A sum of squares for a Heisenberg magnet on a graph of six sites and nine bonds

Site i has spin sᵢ and spin vector Sᵢ (ħ = 1). Enclose the lowest eigenvalue E₀ of
  H = 2S₁·S₂ + 2S₁·S₃ + 2S₂·S₄ + 5S₂·S₅ + 5S₂·S₆ + 4S₃·S₄ + 2S₃·S₅ + 2S₃·S₆ + 4S₅·S₆, with all spins 1/2

Bounds are rounded outwards (lower ones down, upper ones up). Percentages come from the rounded numbers as printed.

The aim is to write the energy as a constant plus squares A†A, whose means cannot be negative. Write [i j] for 4Sᵢ·Sⱼ. For spins ½, [i j]² = 3 − 2[i j] and [i j][j k] + [j k][i j] = 2[i k]. H is unchanged by the site permutation (5 6). Average the ground state over the group that this generates, and write ≃ between operators that then have equal means. Let K = 4H ≃ 2[1 2] + 2[1 3] + 2[2 4] + 10[2 5] + 4[3 4] + 4[3 5] + 4[5 6], and take
  A₁ = 10 − [1 5] − [1 6] + [2 4] + 2[2 5] + 2[2 6] + 2[5 6]
    A₁² = 145 − 26[1 5] − 26[1 6] + 18[2 4] + 40[2 5] + 40[2 6] + 42[5 6] − 2[1 5][2 4] − 8[1 2] − 4[1 5][2 6] − 2[1 6][2 4] − 4[1 6][2 5] + 4[4 5] + 4[4 6] + 4[2 4][5 6] ≃ 145 − 52[1 5] + 18[2 4] + 80[2 5] + 42[5 6] − 4[1 5][2 4] − 8[1 2] − 8[1 5][2 6] + 8[4 5] + 4[2 4][5 6]
  A₂ = 2[2 4] + 4[4 5] + 4[4 6] − 3[5 6]
    A₂² = 135 − 8[2 4] + 16[2 5] + 16[2 6] − 12[2 4][5 6] − 56[4 5] + 14[5 6] − 56[4 6] ≃ 135 − 8[2 4] + 32[2 5] − 12[2 4][5 6] − 112[4 5] + 14[5 6]
  A₃ = 9 + 2[1 2] + 2[1 5] + [2 4] + 3[2 5] + 2[2 6]
    A₃² = 147 + 40[1 2] + 40[1 5] + 16[2 4] + 44[2 5] + 28[2 6] + 4[1 4] + 8[1 6] + 4[1 5][2 4] + 8[1 5][2 6] + 6[4 5] + 4[4 6] + 12[5 6] ≃ 147 + 40[1 2] + 48[1 5] + 16[2 4] + 72[2 5] + 4[1 4] + 4[1 5][2 4] + 8[1 5][2 6] + 10[4 5] + 12[5 6]
  A₄ = 7 + [1 3] + 2[3 4] + [3 5] + [3 6]
    A₄² = 70 + 12[1 3] + 20[3 4] + 12[3 5] + 12[3 6] + 4[1 4] + 2[1 5] + 2[1 6] + 4[4 5] + 4[4 6] + 2[5 6] ≃ 70 + 12[1 3] + 20[3 4] + 24[3 5] + 4[1 4] + 4[1 5] + 8[4 5] + 2[5 6]
Let W = 3A₁² + A₂² + 3A₃² + 8A₄², and compare it with the energy term by term:
operator | coefficient in W | in 48K
[1 2] | 3·(−8) + 3·40 = 96 | 96
[1 3] | 8·12 = 96 | 96
[2 4] | 3·18 − 8 + 3·16 = 94 | 96
[2 5] | 3·80 + 32 + 3·72 = 488 | 480
[3 4] | 8·20 = 160 | 192
[3 5] | 8·24 = 192 | 192
[5 6] | 3·42 + 14 + 3·12 + 8·2 = 192 | 192
[1 5] | 3·(−52) + 3·48 + 8·4 = 20 | 0
[1 5][2 4] | 3·(−4) + 3·4 = 0 | 0
[1 5][2 6] | 3·(−8) + 3·8 = 0 | 0
[4 5] | 3·8 − 112 + 3·10 + 8·8 = 6 | 0
[2 4][5 6] | 3·4 − 12 = 0 | 0
[1 4] | 3·4 + 8·4 = 44 | 0
1 | 3·145 + 135 + 3·147 + 8·70 = 1571 | 0
So 48K ≃ W − 1571 + 2[2 4] − 8[2 5] + 32[3 4] − 20[1 5] − 6[4 5] − 44[1 4]. As ⟨W⟩ ≥ 0 and each bracket is −3 or 1, 4E₀ ≥ (−1571 − 6 − 8 − 96 − 20 − 6 − 44)/48 = −1751/48 ≥ −36.4792.

For an upper bound, take 2a + b, where a = (1,2)(3,4)(5,6), b = (1,3)(2,4)(5,6) are products of singlets (↑↓ − ↓↑)/√2. Between two of them, Sᵢ·Sⱼ is −3/4 or 3/4 times the overlap if their bonds link i to j in an odd or even number of steps, and otherwise 0. So
  ⟨a|H|a⟩ = (3/4)(−2 − 4 − 4) = −15/2
  ⟨a|b⟩ = 1/2, ⟨a|H|b⟩ = (3/8)(−2 − 2 − 2 − 4 − 4) = −21/4
  ⟨b|H|b⟩ = (3/4)(−2 − 2 − 4) = −6
and ⟨H⟩ = [4·(−15/2) + 4·(−21/4) − 6]/[4 + 4·(1/2) + 1] = −57/7 ≤ −8.1428.

Hence −9.1198 ≤ E₀ ≤ −8.1428, a gap of 12% of the trial energy's depth below the spectrum's mean (at 0). Numerically (uncertified) E₀ ≈ −8.5273, so the lower bound has 61% of the slack.